Ground-state bootstrap of a soft mode with three components

On the whole of ℝ³, with ħ = 1, H = ½(p_x² + p_y² + p_z²) + V and
  V = (x² + y² + z²) + (x² + y² + z²)² − 3xyz.
Bound the ground energy E₀ on both sides.

Bounds, including derived ones, are rounded outwards (lower ones down, upper ones up). Widths, growth factors and percentages come from the printed numbers, and keep two significant digits.

Expanded, V = x⁴ + 2x²y² + 2x²z² + y⁴ + 2y²z² + z⁴ − 3xyz + x² + y² + z². The ground state is invariant under (y, z) → (−y, −z), (x, z) → (−x, −z), (y, z) → (z, y) and (x, y) → (y, x). The partial derivatives of V are
  V_x = 4x³ + 4xy² + 4xz² − 3yz + 2x
  V_y = 4x²y + 4y³ + 4yz² − 3xz + 2y
  V_z = 4x²z + 4y²z + 4z³ − 3xy + 2z
Stationarity, ⟨[H, O]⟩ = 0, gives
  O = xp_x: ⟨p_x²⟩ = 4⟨x⁴⟩ + 4⟨x²y²⟩ + 4⟨x²z²⟩ − 3⟨xyz⟩ + 2⟨x²⟩
So E₀ = ⟨ε⟩, with ε = 3x⁴ + 6x²y² + 6x²z² + 3y⁴ + 6y²z² + 3z⁴ − 7.5xyz + 2x² + 2y² + 2z².

Every state has ⟨O†O⟩ ≥ 0, and the ground state also has ⟨O†[H, O]⟩ ≥ 0, as O cannot lower its energy. For O = ∂_x + W, with a polynomial W, these are ⟨P⟩ ≥ 0 and ⟨N⟩ ≥ 0, where
  P = xV_x + W² − W_x, N = ½V_xx − 2WV_x + 0.5|∇W|², and likewise in the other variables.

From below:
  O = ∂_x + 2.2x − 0.5yz: P₁ = 4x⁴ + 4x²y² + 4x²z² + 0.25y²z² − 5.2xyz + 6.84x² − 2.2
  O = ∂_y + 2.2y − 0.5xz: P₂ = 4x²y² + 0.25x²z² + 4y⁴ + 4y²z² − 5.2xyz + 6.84y² − 2.2
  O = ∂_z + 2.2z − 0.5xy: P₃ = 0.25x²y² + 4x²z² + 4y²z² + 4z⁴ − 5.2xyz + 6.84z² − 2.2
  ε − 0.5P₁ − 0.5P₂ − 0.5P₃ = x⁴ + 1.875x²y² + 1.875x²z² + y⁴ + 1.875y²z² + z⁴ + 0.3xyz − 1.42x² − 1.42y² − 1.42z² + 3.3
This equals 2.73 + Σ vᵀGv, where the positive pivots of G's Gaussian elimination show that it is a sum of squares:
  v = (z², y², x², 1), G = [1, 0.9375, 0.7875, −0.71; 0.9375, 1, 0.9375, −0.75; 0.7875, 0.9375, 1, −0.71; −0.71, −0.75, −0.71, 0.57], pivots ≈ 1.0, 0.12, 0.052, 0.0043
  v = (xz, y), G = [0.3, 0.15; 0.15, 0.08], pivots ≈ 0.30, 0.0050
Hence E₀ ≥ 2.73.

From above:
  O = ∂_x + 3x: N₄ = −24x⁴ − 24x²y² − 24x²z² + 18xyz − 6x² + 2y² + 2z² + 5.5
  O = ∂_y + 3y: N₅ = −24x²y² − 24y⁴ − 24y²z² + 18xyz + 2x² − 6y² + 2z² + 5.5
  O = ∂_z + 3z: N₆ = −24x²z² − 24y²z² − 24z⁴ + 18xyz + 2x² + 2y² − 6z² + 5.5
  −ε − 0.17N₄ − 0.17N₅ − 0.17N₆ = 1.08x⁴ + 2.16x²y² + 2.16x²z² + 1.08y⁴ + 2.16y²z² + 1.08z⁴ − 1.68xyz − 1.66x² − 1.66y² − 1.66z² − 2.805
This equals −3.74 + Σ vᵀGv:
  v = (y² + z², x², 1), G = [1.08, 0.71, −0.95; 0.71, 1.08, −0.83; −0.95, −0.83, 0.935], pivots ≈ 1.1, 0.61, 0.031
  v = (xz, y), G = [0.74, −0.42; −0.42, 0.24], pivots ≈ 0.74, 0.0016
  v = (xy, z), G = [0.74, −0.42; −0.42, 0.24], pivots ≈ 0.74, 0.0016
Hence E₀ ≤ 3.74.

Give weight 1 to x, y and z and weight 2 to each momentum. Both conditions, for all O up to a total weight, and stationarity, for products of two such O, form a semidefinite program in the moments. Its least and greatest ⟨H⟩ bound E₀, and its duals are checked exactly. The width between the bounds is relative to the zero-point energy, E₀ − min V ≈ 3.05.

constraints | free moments | lower | upper | width | seconds
⟨V⟩ with position moments only | 4 | −0.0001 | none | — | 0.01
weight 2, without ⟨O†[H, O]⟩ ≥ 0 | 4 | 2.77 | none | — | 0.02
weight 2 (13 operators) | 5 | 2.77 | 3.61 | 0.28 | 0.03
weight 3 (32 operators) | 11 | 3.0466 | 3.077 | 0.010 | 0.09
weight 4 (71 operators) | 20 | 3.0491975 | 3.04946 | 8.6×10⁻⁵ | 0.3
weight 5 (140 operators) | 37 | 3.04920502 | 3.04920517 | 4.9×10⁻⁸ | 1

Trial states give E₀ ≤ 3.065 (Hartree product) and E₀ ≤ 3.04920504 (24 oscillator states a variable). The bootstrap's upper bound passes the first at weight 4.

With constraints left out at weight 4, each bound's distance from the opposite end of the best interval, [3.04920502, 3.04920504], grows by the factor in brackets:

restriction | lower | upper
no product of two momenta | 3.049124 (×11) | 3.04959 (×1.5)
no O above weight 2 mixes three variables | 3.049194 (×1.5) | 3.04988 (×2.6)
⟨O†O⟩ only without momenta | 2.83 (×29000) | 3.089 (×160)
⟨O†[H, O]⟩ ≥ 0 only to weight 3, stationarity kept | 3.0466 (×350) | 3.077 (×110)
⟨O†O⟩ only to weight 3 | 3.0480 (×160) | 3.0554 (×24)

The same constraints bound other means. The further columns are uncertified.

mean of | certified at weight 4 | a loose optimum at weight 2, without ⟨O†[H, O]⟩ ≥ 0 | Hartree product state
x² | [0.20743, 0.20756] | 0.23 | 0.20
x²y² | [0.04123, 0.04133] | 0.054 | 0.042
x⁴ | [0.12278, 0.12293] | 0.054 | 0.12
p_x² | [1.21880, 1.21899] | 1.08 | 1.23

The covariance of x² and y² is in [−0.00186, −0.00169], so they are anticorrelated. A Gaussian with variances 0.2, 0.2 and 0.2 gives E₀ ≤ 3.0750, above the best upper bound by 0.85% of the zero-point energy. The harmonic approximation min V + ½Σω, with min V ≈ 0 and ω ≈ 1.41, 1.41, 1.41, gives 2.115, which is provably too low.